Ground state of 17 particles with the Yukawa repulsion exp(−2r)/r in a 3D quartic trap

17 identical classical particles move in 3 dimensions, each with the energy U = ρ⁴/4 at distance ρ from the centre. Each of the 136 pairs adds v = exp(−2r)/r, with r the straight-line distance. Enclose the lowest energy E₀ over all configurations.

Bounds are rounded outwards (lower ones down, upper ones up). Gaps come from the printed bounds.

The tangent in r² at r = 1.49 gives v ≥ 0.10192 − 0.030557r² (rounded outwards). As Σ_pairs r² ≤ 17 Σρ², each particle is left with U − 0.519469ρ² ≥ −0.26985, and E₀ ≥ 9.27.

The best of 600 numerical descents (point group T), with its particles grouped by ρ, and with distances and energies from the unrounded positions:
particles | ρ | nearest r | ΣU | Σv within
1 | 0 | 1.115 | 0 | 0
16 | 1.11 to 1.13 | 0.93 to 1.05 | 6.415 | 6.258
Pairs between rows add 1.498. The total, verified and rounded up, gives E₀ ≤ 14.171.

Let K(x, x′) = Σ_m K_m(ρ, ρ′) P_m(cos γ), with Legendre polynomials of the angle γ at the centre. If each K_m is a positive semidefinite form in a few functions of ρ, then Σ_ij K, with i = j included, is a sum of squares. Subtracting it and sharing the one-body terms among the pairs gives E₀ ≥ 136 min [v − 2K(x, x′) + W(x) + W(x′)] with W = [U − K(x, x)]/16. With functions adapted to the trial configuration above, a semidefinite program picks K at sampled positions, and the minimum is then bounded rigorously on small cells, and far out by the growth of U. Its dual, the relaxed optimum, is a pair distribution that no configuration need have. The table gives its (uncertified) particle count and mean ρ in zones cut midway between the rows above, omitting zones with under 0.01 and merging neighbours whose means nearly coincide. Gaps are relative to 17a|v′(a)| = 8.10, with a = 0.932 the median nearest distance.
functions for m = 0, 1, … | relaxed optimum | lower bound | gap | seconds
3 1 1 | 17 at 1.04 | 11.07 | 38% | 4.2
3 2 1 1 1 | 0.02 at 0.27, 16.98 at 1.05 | 13.366 | 9.9% | 4.6
4 3 2 2 1 1 1 | 0.16 at 0.02, 16.84 at 1.11 | 14.056 | 1.4% | 5.3
5 4 3 3 2 2 1 1 | 0.66 at ≈0, 16.34 at 1.12 | 14.082 | 1.1% | 6.4
6 4 4 3 3 2 2 2 1 1 1 0 1 | 0.43 at ≈0, 16.57 at 1.11 | 14.093 | 0.96% | 7.3

A harmonic costs nothing on a thin shell where its own sum vanishes. On the trial's largest row, the unrounded angles give Σ_ij P_m(cos γ) = 0, 0, 0.31, 0.11, 0, 10.72, 70.63, 14.52, 3.37, 1.71, 1.05, 35.02 for m = 1 to 12. Of the best kernel's gap of 0.078 (with shares from unrounded values), 50% is the trial's Σ_ij K, led by m = 6 (26%), m = 3 (18%) and m = 4 (3%). Passing from sampled positions to whole cells loses 3%, and the rest is pairs above the minimum.

The number n of particles with ρ < 0.5625 is 1 in the trial and 0.43 in the best kernel's relaxed optimum. Once n is fixed, pairs with two, one or no particles there can have separate minima. For n = 1 a new kernel gives 16 × 0.111131 + 120 × 0.102755 ≥ 14.108. One more kernel is made for n = 0 and one for n = 2 to 17 together (21 s in all), and each n takes the best bound from any kernel, the earlier ones included:
n | E, at least
0 | 14.098
1 | 14.108
2 | 14.385
3 | 14.666
4 to 17 | 14.929
Bounds above 14.171 rule out all but n = 0 and 1 for a ground state. In all, 14.098 ≤ E₀ ≤ 14.171, a gap of 0.90% against the tangent's 61%.